Contact forces on a line: energy bounds for AABBC with masses 1 : 6 : 1

Particles on a continuous line, at zero total momentum, have H = Σpᵢ²/2mᵢ − Σgᵢⱼ δ(xᵢ − xⱼ), with ħ = 1, masses m_A = 1, m_B = 6 and m_C = 1, and couplings g_AA = 2, g_AB = 3, g_AC = 1, g_BB = 0 and g_BC = 1. Like particles are bosons. Bound the bottom E of the spectrum of AABBC, and test its stability.

Bounds given as decimals are rounded outwards (lower ones down, upper ones up), and decimal values of ε down. Percentages come from the printed numbers.

Pairs. If the kinetic energy is shared out as Σaᵢⱼpᵢⱼ², with pᵢⱼ conjugate to xᵢ − xⱼ, each attractive pair contributes at least −g²/4a. With μ the reduced mass, the naive a = 1/(8μ) drops the pairs' overall motion, and Hall and Post's a = (mᵢ + mⱼ)/(2μΣm) does not. Their optimized version also mixes spectators' momenta into each pᵢⱼ (particles are numbered alphabetically). Percentages are gaps to the best upper bound, relative to its size.
The attractive pairs AA, AB, AC and BC get a = (1/4, 7/48, 1/4, 7/48) and E ≥ −4 + 4 × (−108/7) + 2 × (−1) + 2 × (−12/7) = −498/7 (136%), or a = (2/15, 49/180, 2/15, 49/180) and E ≥ −15/2 + 4 × (−405/49) + 2 × (−15/8) + 2 × (−45/49) ≥ −46.15 (53%). With p₁₂ = (p₁ − p₂)/2, p₁₃ = (p₁ − p₃)/2 − (13/57)p₂ − (35/228)p₄ − (17/76)p₅, p₁₅ = (p₁ − p₅)/2 + (87/340)p₂ + (35/136)(p₃ + p₄) and p₃₅ = (p₃ − p₅)/2 + (113/289)(p₁ + p₂) + (105/289)p₄, the shares can be a = (0.27022, 0.33332, 0.19311, 0.17625), rounded down, and E ≥ −36.13 (20%).

Orderings. Cut space into the orderings of the particles, and split each contact's g into shares y and y′ for the two orderings that meet there. In one ordering, give the particles numbers u that step up by y from left to right. Completing the squares |∂ᵢΨ + 2mᵢuᵢΨ|², with Σmu shifted to 0, absorbs those shares and leaves the energy ε = −2[Σmu² − (Σmu)²/Σm], so E ≥ min ε. One choice is y = g/2. Another is Barta's, 2mᵢuᵢ = −∂ᵢ ln ψ for ψ = exp(−Σκᵢⱼ|xᵢ − xⱼ|) with κ = μg, and then ε is ψ's local energy. Mirror images are counted together.
Here κ = 1 (AA), 18/7 (AB), 1/2 (AC), 0 (BB) and 6/7 (BC).
ordering | ε for y = g/2 | 2mu from ψ | its ε
AABBC | −238/15 | −93/14, −65/14, 30/7, 30/7, 19/7 | −39.59
AABCB | −86/3 | −93/14, −65/14, 30/7, 1, 6 | −37.88
AACBB | −133/15 | −93/14, −65/14, −5/7, 6, 6 | −39.10
ABABC | −1198/15 | −93/14, −6/7, 1/2, 30/7, 19/7 | −769/28
ABACB | −802/15 | −93/14, −6/7, 1/2, 1, 6 | −103/4
ABBAC | −247/15 | −93/14, −6/7, −6/7, 79/14, 19/7 | −41.80
ABBCA | −7 | −93/14, −6/7, −6/7, 12/7, 93/14 | −45.72
ABCAB | −52 | −93/14, −6/7, 0, 3/2, 6 | −105/4
ABCBA | −22 | −93/14, −6/7, 0, 6/7, 93/14 | −177/4
ACABB | −101/5 | −93/14, −12/7, −51/14, 6, 6 | −36.17
ACBAB | −359/5 | −93/14, −12/7, 6/7, 3/2, 6 | −27.72
BAABC | −326/3 | −6, −3/2, 1/2, 30/7, 19/7 | −265/28
BAACB | −1162/15 | −6, −3/2, 1/2, 1, 6 | −31/4
BABAC | −1363/15 | −6, −3/2, −6/7, 79/14, 19/7 | −23.80
BACAB | −97 | −6, −3/2, 0, 3/2, 6 | −33/4
BBAAC | −427/15 | −6, −6, 51/14, 79/14, 19/7 | −32.24
Halving is limited by BAABC, where u = (0, 3/2, 5/2, 4, 9/2) and E ≥ −2[499/4 − (65/2)²/15] = −326/3 (260%). Barta's choice is limited by ABBCA, and gives E ≥ −45.72 (51%).

Best shares. Maximizing min ε, with y + y′ ≥ g at each contact, is a convex problem, whose solution is rounded here. The last column compares its multipliers with the orderings' probabilities in the best one-term trial state, each rounded so that they add up to 1.
ordering | y | ε | probability
AABBC | 1, 2.31, 0, 0.87 | −31.09 | 0.133 / 0.116
AABCB | 1, 2.09, 0.4, 0.13 | −31.19 | 0.042 / 0.039
AACBB | 1, 1.86, 0.6, 0 | −31.10 | 0.034 / 0.030
ABABC | 2.58, 0.69, 0.45, 0.83 | −31.24 | 0.114 / 0.119
ABACB | 2.43, 0.91, 0.32, 0.17 | −31.25 | 0.033 / 0.040
ABBAC | 2.65, 0, 2.55, −1.07 | −31.18 | 0.165 / 0.138
ABBCA | 2.68, 0, 0.74, 2.07 | −31.16 | 0.083 / 0.067
ABCAB | 2.45, 0.2, 0.68, 0.54 | −31.02 | 0.032 / 0.039
ABCBA | 2.46, 0.26, 0.26, 2.46 | −31.22 | 0.034 / 0.028
ACABB | 2.1, −0.86, 2.23, 0 | −31.12 | 0.044 / 0.038
ACBAB | 2.05, 0.8, 0.77, 0.32 | −31.19 | 0.045 / 0.047
BAABC | 0.42, 1, 0.57, 0.82 | −31.01 | 0.052 / 0.083
BAACB | 0.57, 1, 0.44, 0.18 | −31.36 | 0.014 / 0.028
BABAC | 0.35, 0.81, 2.43, −1.05 | −30.99 | 0.084 / 0.096
BACAB | 0.55, 0.56, 0.56, 0.55 | −30.83 | 0.007 / 0.014
BBAAC | 0, 2.19, 1, −1.1 | −31.25 | 0.084 / 0.078
So E ≥ −31.36, and with six decimals in y, E ≥ −31.15 (3.2%, 0.1 s).

Upper bounds. The state exp(−Σ c × gap between neighbours) is continuous if each rate c depends only on the two groups that the gap separates, and an ordering then has weight Π1/c, as does its mirror image.
Barta's ψ has c = 93/14 (A|ABBC), 6 (B|AABC), 19/7 (C|AABB), 79/7 (AA|BBC), 15/2 (AB|ABC), 117/14 (AC|ABB), 12 (BB|AAC) and 7 (BC|AAB), and the weighted mean of its unrounded ε gives E ≤ −27.53. Rates (6, 8.6, 2.9, 10, 9.7, 8.1, 12, 9.4) give −29.71, and a sum of six such terms gives −30.18 (9.2 s).

Result. The same method bounds the fragments, whose energies are the break-up thresholds. For the whole cluster, −31.15 ≤ E ≤ −30.18. The thresholds obey E(AABB) ≥ −26.45, E(AABC) ≥ −13.73, E(ABBC) ≥ −12.91 and E(AAB) + E(BC) ≥ −11.53, and the rest are no lower than the last, so AABBC is stable by at least 3.7.